Two-sided bounds for a Dirac particle in the cut-off Coulomb potential

In the continuum in three dimensions (ħ = c = 1, unit mass), the radial Dirac equations are G′ + κG/r = (1 + E − V)F and F′ − κF/r = (1 − E + V)G, with V = −0.4/(r + 10). Bound the lowest level above −1 for κ = −1 (1s1/2), κ = −2 (2p3/2) and κ = 1 (2p1/2). Errors are relative to the binding energy 1 − E.

Bounds are rounded outwards (lower ones down, upper ones up). Errors come from the printed numbers.

Eliminating F shows that Q = ∫[(G′ + κG/r)²/(1 + E − V) + (1 − E + V)G²] dr vanishes on an eigenfunction. Its denominator is positive for E > −1, as V ≤ 0. Completing the square with any guess y(r) for −F/G gives Q ≥ ∫(1 + y²)(L − E)G² dr, where L = V + (1 − y² + y′ − 2κy/r)/(1 + y²). So E ≥ inf L. Since Q falls as E rises, any G with Q < 0 at a trial energy under 1 puts a level below it (Talman's minimax). Averages are taken in G². From a simple start, and with coefficients from convex optimization, each step adds the term that does best and can be rounded and proved in interval arithmetic, with near ties going to the shorter formula. A few of the others, picked by rank, are compared with it, using unrounded and uncertified optima. The tables give L at a few radii, the lower bound's error, and the time to round and prove it. Errors are measured from the middle of a validated node count's interval.

Take κ = −1 (1s1/2). As V ≥ −0.4/r, E ≥ √(1 − 0.4²) ≥ 0.9165 (537%).
1. With y = 0.05, L = V + (0.9975 + 0.1/r)/1.0025 ≥ 0.9849, tightest at r ≈ 10.
2. Adding r/(10 + r) removes 96% of the error. That gain would be 99% as large with e^(−0.1r) and 44% with r/√(25 + r²). With y = 0.0044 + 0.077r/(10 + r), y′ + 2y/r = 0.0088/r + 0.154(15 + r)/(10 + r)² and L ≥ 0.986808, tightest at r ≈ 9.0.
3. Adding 1/(20 + r) removes 93% of the error. That gain would be 98% as large with e^(−0.2r) and 46% with r/(2 + r). With y = −0.011 + 0.0912r/(10 + r) + 0.238/(20 + r), y′ + 2y/r = −0.022/r + 0.1824(15 + r)/(10 + r)² + 0.238(40 + r)/(r(20 + r)²) and L ≥ 0.9868885, tightest at r ≈ 5.7 and 17.
4. Adding r/√(25 + r²) removes 85% of the error. That gain would be 94% as large with 1/(5 + r) and 53% with r/(2500 + r²). With y = −0.0064 + 0.0857r/(10 + r) + 0.13765/(20 + r) + 0.0016381r/√(25 + r²), y′ + 2y/r = −0.0128/r + 0.1714(15 + r)/(10 + r)² + 0.13765(40 + r)/(r(20 + r)²) + 0.0016381(75 + 2r²)/(25 + r²)^(3/2) and L ≥ 0.98689399, tightest at r ≈ 2.8, 10 and 21.
A node count gives 0.986894984 < E < 0.986894985.
step | L(3) | L(7.3) | L(13) | L(22) | L(40) | error | time
1 | 0.9975 | 0.9856 | 0.9853 | 0.9870 | 0.9895 | 15% | 10 ms
2 | 0.987575 | 0.986823 | 0.986834 | 0.986891 | 0.986918 | 0.66% | 80 ms
3 | 0.9869341 | 0.9868904 | 0.9868900 | 0.9868910 | 0.9869244 | 0.049% | 0.3 s
4 | 0.98689415 | 0.98689463 | 0.98689415 | 0.98689401 | 0.98689841 | 0.0076% | 0.4 s
G = r e^(−0.095r) has ⟨V⟩ ≈ −0.0173490 and ⟨0.095²/(1.98716 − V)⟩ ≈ 0.0045024, whose sum is below −0.01284, so E ≤ 0.98716 (2.0%). G = r e^(−0.124√(r² + 100)) has ⟨V⟩ ≈ −0.017719297 and ⟨(0.124r/√(100 + r²))²/(1.9868996 − V)⟩ ≈ 0.004618876, whose sum is below −0.0131004, so E ≤ 0.9868996 (0.035%). The Schrödinger equation gives about 0.98690111, rest mass included, which these bounds exclude even without the node count.

Take κ = −2 (2p3/2). As V ≥ −0.4/r, E ≥ √(1 − (0.4/2)²) ≥ 0.9797 (161%).
1. With y = 0.047, L = V + (0.997791 + 0.188/r)/1.002209 ≥ 0.99161, tightest at r ≈ 22.
2. Adding r/(10 + r) removes 99% of the error. That gain would be 93% as large with r/√(400 + r²). With y = 0.0013 + 0.06122r/(10 + r), y′ + 4y/r = 0.0052/r + 0.12244(25 + 2r)/(10 + r)² and L ≥ 0.9922126, tightest at r ≈ 21 and ∞.
3. Adding r/(20 + r) removes 94% of the error. That gain would be 96% as large with r/√(100 + r²). With y = 0.00037 + 0.06392r/(10 + r) − 0.001854r/(20 + r), y′ + 4y/r = 0.00148/r + 0.12784(25 + 2r)/(10 + r)² − 0.007416(25 + r)/(20 + r)² and L ≥ 0.99221751, tightest at r ≈ 31.
A node count gives 0.992217824 < E < 0.992217825.
step | L(8) | L(16) | L(26) | L(38) | L(60) | error | time
1 | 0.99682 | 0.99193 | 0.99170 | 0.99219 | 0.99300 | 7.8% | 10 ms
2 | 0.9922844 | 0.9922150 | 0.9922135 | 0.9922162 | 0.9922182 | 0.067% | 0.1 s
3 | 0.99222035 | 0.99221766 | 0.99221757 | 0.99221762 | 0.99221887 | 0.0040% | 0.2 s
G = r² e^(−0.089r) has ⟨V⟩ ≈ −0.01166485 and ⟨0.089²/(1.992288 − V)⟩ ≈ 0.00395270, whose sum is below −0.007712, so E ≤ 0.992288 (0.90%). G = r² e^(−0.107√(r² + 225)) has ⟨V⟩ ≈ −0.011815242 and ⟨(0.107r/√(225 + r²))²/(1.9922194 − V)⟩ ≈ 0.004034580, whose sum is below −0.0077806, so E ≤ 0.9922194 (0.020%).

Take κ = 1 (2p1/2).
1. With y = −1.47/r + 0.046, y′ − 2y/r = 4.41/r² − 0.092/r and L ≥ 0.99155, tightest at r ≈ 21.
2. Adding r/(10 + r) removes 99% of the error. That gain would be 98% as large with 1/(5 + r). With y = −1.4762/r − 0.0013 + 0.06388r/(10 + r), y′ − 2y/r = 4.4286/r² + 0.0026/r − 0.12776(5 + r)/(10 + r)² and L ≥ 0.9921978, tightest at r ≈ 21 and ∞.
3. Adding 1/(5 + r) removes 98% of the error. That gain would be 95% as large with r/(20 + r). With y = −1.4748/r + 0.00058 + 0.061987r/(10 + r) − 0.018183/(5 + r), y′ − 2y/r = 4.4244/r² − 0.00116/r − 0.123974(5 + r)/(10 + r)² + 0.018183(10 + 3r)/(r(5 + r)²) and L ≥ 0.992201239, tightest at r ≈ 24.
A node count gives 0.9922012927 < E < 0.9922012928.
step | L(8) | L(16) | L(25) | L(38) | L(60) | error | time
1 | 0.99687 | 0.99187 | 0.99162 | 0.99219 | 0.99305 | 8.4% | 60 ms
2 | 0.9922441 | 0.9921994 | 0.9921983 | 0.9922002 | 0.9922014 | 0.045% | 0.2 s
3 | 0.992201250 | 0.992201277 | 0.992201239 | 0.992201272 | 0.992201318 | 0.00069% | 0.4 s
G = r² e^(−0.089r) has ⟨V⟩ ≈ −0.01166485 and ⟨(3/r − 0.089)²/(1.992271 − V)⟩ ≈ 0.00393521, whose sum is below −0.007729, so E ≤ 0.992271 (0.89%). G = r² e^(−0.102√(r² + 144)) has ⟨V⟩ ≈ −0.011824625 and ⟨(3/r − 0.102r/√(144 + r²))²/(1.992205 − V)⟩ ≈ 0.004029601, whose sum is below −0.007795, so E ≤ 0.992205 (0.048%).

Without the node counts, the best bounds above put E(−2) − E(−1) between 0.0053179 and 0.0053255, and E(1) − E(−2) between −0.0000182 and −0.0000125, which fixes the sign of this spin–orbit splitting.